Handy–Bessis bounds for the well 0.25 cosh x

A particle on the whole line has H = ½p² + V, with V = 0.25 cosh x and ħ = m = 1. Bound the lowest level, E₀.

Bounds are rounded outwards (lower ones down, upper ones up). Widths and widening factors come from the printed numbers.

In z = eˣ the potential is 0.125z + 0.125z⁻¹, and a prime is d/dx = z d/dz. The lowest state has no node, so μₜ = ∫zᵗψ dx are the moments of a positive measure. For a test function h, (H − E)h = R with
  R = −0.5h″ + (0.125z + 0.125z⁻¹ − E)h.
At E = E₀, ∫Rψ dx = 0. Taking h = zᵗ for any integer t gives
  0.125μₜ₊₁ − [0.5t² + E]μₜ + 0.125μₜ₋₁ = 0
With μ₀ = 1 and μ₋ₜ = μₜ, in terms of E alone,
  μ₁ = 4E
  μ₂ = −1 + 16E + 32E²
  μ₃ = −16 + 244E + 640E² + 256E³
  μ₄ = −575 + 8640E + 24960E² + 14336E³ + 2048E⁴
  μ₅ = −36784 + 548116E + 1665920E² + 1116928E³ + 245760E⁴ + 16384E⁵

Their Hankel matrix must be positive, also when weighted by z. Where that fails, some h has R > 0, which the integral above forbids at E₀. At E = 0.34,
  h = z⁴ − 200z³ + 16000z² − 300000z + 3120000 − 300000z⁻¹ + 16000z⁻² − 200z⁻³ + z⁻⁴
  h″ = 16z⁴ − 1800z³ + 64000z² − 300000z − 300000z⁻¹ + 64000z⁻² − 1800z⁻³ + 16z⁻⁴
  R = 0.125z⁵ − 33.34z⁴ + 2968.125z³ − 74965z² + 644000z − 1135800 + 644000z⁻¹ − 74965z⁻² + 2968.125z⁻³ − 33.34z⁻⁴ + 0.125z⁻⁵
R is positive for z > 0, with minimum 8100 at z ≈ 1.00. As h > 0 too, the local energy E + R/h exceeds E, and E₀ > 0.34 (Barta).
The table has the best bounds found as more moments are used, each with an exactly checked h. Diagonalization guides the search for E. The interval's width is relative to the first excitation energy, E₁ − E₀ ≈ 0.605.

moments | matrix size | E₀ | width | seconds
z⁻¹ to z | 2 | ≥ 0.24 | — | 0.02
z⁻² to z² | 3 | ≥ 0.24 | — | 0.02
z⁻³ to z³ | 4 | ≥ 0.31 | — | 0.03
z⁻⁴ to z⁴ | 5 | [0.31, 2.55] | 3.7 | 0.04
z⁻⁵ to z⁵ | 6 | [0.35, 2.55] | 3.6 | 0.04
z⁻⁶ to z⁶ | 7 | [0.35, 1.33] | 1.6 | 0.05
z⁻⁷ to z⁷ | 8 | [0.38, 1.33] | 1.6 | 0.05
z⁻⁸ to z⁸ | 9 | [0.38, 1.01] | 1.0 | 0.06
z⁻¹⁰ to z¹⁰ | 11 | [0.40, 0.87] | 0.78 | 0.08
z⁻¹² to z¹² | 13 | [0.41, 0.79] | 0.63 | 0.1
z⁻¹⁴ to z¹⁴ | 15 | [0.42, 0.75] | 0.55 | 0.2
z⁻¹⁶ to z¹⁶ | 17 | [0.43, 0.71] | 0.46 | 0.3

With moments from z⁻¹⁶ to z¹⁶: leaving out the matrix weighted by z widens the interval to [0.23, 0.71], by a factor of 1.7.